A Schur complement for the transverse-field Ising model on a graph of five sites and five bonds

The bonds ⟨ij⟩ are 1–2, 2–3, 2–4, 2–5, 4–5. With Pauli matrices, H = Σ J ZᵢZⱼ − Σ h Xᵢ. Enclose the lowest eigenvalue E₀ for
  (a) J = −1; h = 1
  (b) J = 2 on 4–5, 1 on 1–2, 2–3 and −1 elsewhere; h = 3 on site 2 and 1 elsewhere
  (c) J = −3; h = 2

Bounds, including intermediate ones, are rounded outwards (lower ones down, upper ones up). Percentages come from the rounded numbers as printed.

(a) No off-diagonal element is positive, so by Perron–Frobenius some ground state is nonnegative and has every symmetry. Up to the site permutations (1 3) and (4 5), and flipping all spins, the amplitudes (with their weights) are ψ₁ on ↑↑↑↑↑ (2), ψ₂ on ↓↑↑↑↑ (4), ψ₃ on ↑↓↑↑↑ (2), ψ₄ on ↑↑↑↓↑ (4), ψ₅ on ↓↓↑↑↑ (4), ψ₆ on ↓↑↓↑↑ (2), ψ₇ on ↓↑↑↓↑ (8), ψ₈ on ↑↓↑↓↑ (4), ψ₉ on ↑↑↑↓↓ (2). The weight w counts the configurations that share an amplitude. H is symmetric for the squared norm Σ wψ², and ⟨H⟩ = Σ wψ(Hψ)/Σ wψ². On the amplitudes, H acts as
  (Hψ)₁ = −5ψ₁ − 2ψ₂ − ψ₃ − 2ψ₄
  (Hψ)₂ = −ψ₁ − 3ψ₂ − ψ₅ − ψ₆ − 2ψ₇
  (Hψ)₃ = −ψ₁ + 3ψ₃ − 2ψ₅ − 2ψ₈
  (Hψ)₄ = −ψ₁ − ψ₄ − 2ψ₇ − ψ₈ − ψ₉
  (Hψ)₅ = −ψ₂ − ψ₃ + ψ₅ − 2ψ₇ − ψ₉
  (Hψ)₆ = −2ψ₂ − ψ₆ − 2ψ₈ − ψ₉
  (Hψ)₇ = −ψ₂ − ψ₄ − ψ₅ − ψ₈
  (Hψ)₈ = −ψ₃ − ψ₄ − ψ₆ − 2ψ₇ + 3ψ₈
  (Hψ)₉ = −2ψ₄ − 2ψ₅ − ψ₆ − ψ₉

Single out ψ₁, which has the lowest diagonal entry. Call its index a, and write Hₐₖ for the coefficient of ψₖ in (Hψ)ₐ. The block Q of the other amplitudes has no positive off-diagonal element. So for any positive vector u, it exceeds the diagonal matrix of the ratios dₖ = (Qu)ₖ/uₖ by a sum of squares. Eliminating those amplitudes then proves H ≥ E, if E is below every dₖ and Σₖ HₐₖHₖₐ/(dₖ − E) ≤ Hₐₐ − E. With u = (17, 6, 11, 6, 9, 6, 4, 8) the ratios are −78/17, −1/3, −35/11, −37/6, −59/9, −19/3, −13/2, −51/8, and E = −6.69 passes:
  2/(−78/17 + 6.69) + 1/(−1/3 + 6.69) + 2/(−35/11 + 6.69) ≤ 1.6790 ≤ −5 + 6.69 = 1.69.

For an upper bound, ψ = (20, 9, 3, 6, 3, 5, 3, 2, 4) has Hψ = (−133, −61, −21, −38, −19, −31, −20, −14, −27) and ⟨H⟩ = (−5320 − 2196 − 126 − 912 − 228 − 310 − 480 − 112 − 216)/(800 + 324 + 18 + 144 + 36 + 50 + 72 + 16 + 32) = −2475/373 ≤ −6.6353. Second-order perturbation theory, Hₐₐ − Σₖ HₐₖHₖₐ/(Hₖₖ − Hₐₐ), gives −5 − 1 − 1/8 − 1/2 = −6.625, provably too high.

Hence −6.69 ≤ E₀ ≤ −6.6353, a gap of 3.3% of the trial energy's depth below the best unsymmetrized configuration (at −5). Numerically (uncertified) E₀ ≈ −6.6392, so the lower bound has 93% of the slack.

(b) Now
  (Hψ)₁ = 2ψ₁ − 2ψ₂ − 3ψ₃ − 2ψ₄
  (Hψ)₂ = −ψ₁ − 3ψ₅ − ψ₆ − 2ψ₇
  (Hψ)₃ = −3ψ₁ + 2ψ₃ − 2ψ₅ − 2ψ₈
  (Hψ)₄ = −ψ₁ − 2ψ₇ − 3ψ₈ − ψ₉
  (Hψ)₅ = −3ψ₂ − ψ₃ + 4ψ₅ − 2ψ₇ − ψ₉
  (Hψ)₆ = −2ψ₂ − 2ψ₆ − 2ψ₈ − 3ψ₉
  (Hψ)₇ = −ψ₂ − ψ₄ − ψ₅ − 5ψ₇ − ψ₈
  (Hψ)₈ = −ψ₃ − 3ψ₄ − ψ₆ − 2ψ₇ − 4ψ₈
  (Hψ)₉ = −2ψ₄ − 2ψ₅ − 3ψ₆ + 6ψ₉

Single out ψ₇. With u = (11, 13, 12, 21, 9, 20, 34, 9) the ratios are −82/11, −58/13, −95/12, −122/21, −8/3, −161/20, −231/34, −22/3, and E = −8.19 passes:
  2/(−58/13 + 8.19) + 2/(−122/21 + 8.19) + 2/(−8/3 + 8.19) + 2/(−231/34 + 8.19) ≤ 3.1715 ≤ −5 + 8.19 = 3.19.

For an upper bound, ψ = (5, 6, 5, 10, 4, 9, 11, 16, 4) has Hψ = (−37, −48, −45, −79, −33, −74, −91, −130, −31) and ⟨H⟩ = (−370 − 1152 − 450 − 3160 − 528 − 1332 − 8008 − 8320 − 248)/(50 + 144 + 50 + 400 + 64 + 162 + 968 + 1024 + 32) ≤ −8.1437. Second-order perturbation theory gives −5 − 2/5 − 2/5 − 2/9 − 2 ≈ −8.022, provably too high.

Hence −8.19 ≤ E₀ ≤ −8.1437, a gap of 1.1% of the trial energy's depth below the best unsymmetrized configuration (at −4). Numerically E₀ ≈ −8.1482, so the lower bound has 90% of the slack.

(c) Now
  (Hψ)₁ = −15ψ₁ − 4ψ₂ − 2ψ₃ − 4ψ₄
  (Hψ)₂ = −2ψ₁ − 9ψ₂ − 2ψ₅ − 2ψ₆ − 4ψ₇
  (Hψ)₃ = −2ψ₁ + 9ψ₃ − 4ψ₅ − 4ψ₈
  (Hψ)₄ = −2ψ₁ − 3ψ₄ − 4ψ₇ − 2ψ₈ − 2ψ₉
  (Hψ)₅ = −2ψ₂ − 2ψ₃ + 3ψ₅ − 4ψ₇ − 2ψ₉
  (Hψ)₆ = −4ψ₂ − 3ψ₆ − 4ψ₈ − 2ψ₉
  (Hψ)₇ = −2ψ₂ − 2ψ₄ − 2ψ₅ + ψ₇ − 2ψ₈
  (Hψ)₈ = −2ψ₃ − 2ψ₄ − 2ψ₆ − 4ψ₇ + 9ψ₈
  (Hψ)₉ = −4ψ₄ − 4ψ₅ − 2ψ₆ − 3ψ₉

Single out ψ₁. With u = (1, …, 1) the ratios are −17, 1, −11, −7, −13, −7, −1, −13, and E = −19.48 passes:
  8/(−17 + 19.48) + 4/(1 + 19.48) + 8/(−11 + 19.48) ≤ 4.3646 ≤ −15 + 19.48 = 4.48.

With u = (4, 2, 3, 1, 2, 1, 1, 2) the ratios are −23/2, 5, −19/3, −17, −15, −17, −9, −13, and E = −17.3 passes:
  8/(−23/2 + 17.3) + 4/(5 + 17.3) + 8/(−19/3 + 17.3) ≤ 2.2882 ≤ −15 + 17.3 = 2.3.

For an upper bound, ψ = (28, 9, 3, 5, 2, 3, 2, 1, 2) has Hψ = (−482, −155, −41, −85, −30, −53, −32, −21, −40) and ⟨H⟩ = (−26992 − 5580 − 246 − 1700 − 240 − 318 − 512 − 84 − 160)/(1568 + 324 + 18 + 100 + 16 + 18 + 32 + 4 + 8) = −1493/87 ≤ −17.1609. Second-order perturbation theory gives −15 − 4/3 − 1/6 − 2/3 ≈ −17.167, within the bounds.

Hence −17.3 ≤ E₀ ≤ −17.1609, a gap of 6.4% of the trial energy's depth below the best unsymmetrized configuration (at −15). Numerically E₀ ≈ −17.1716, so the lower bound has 92% of the slack.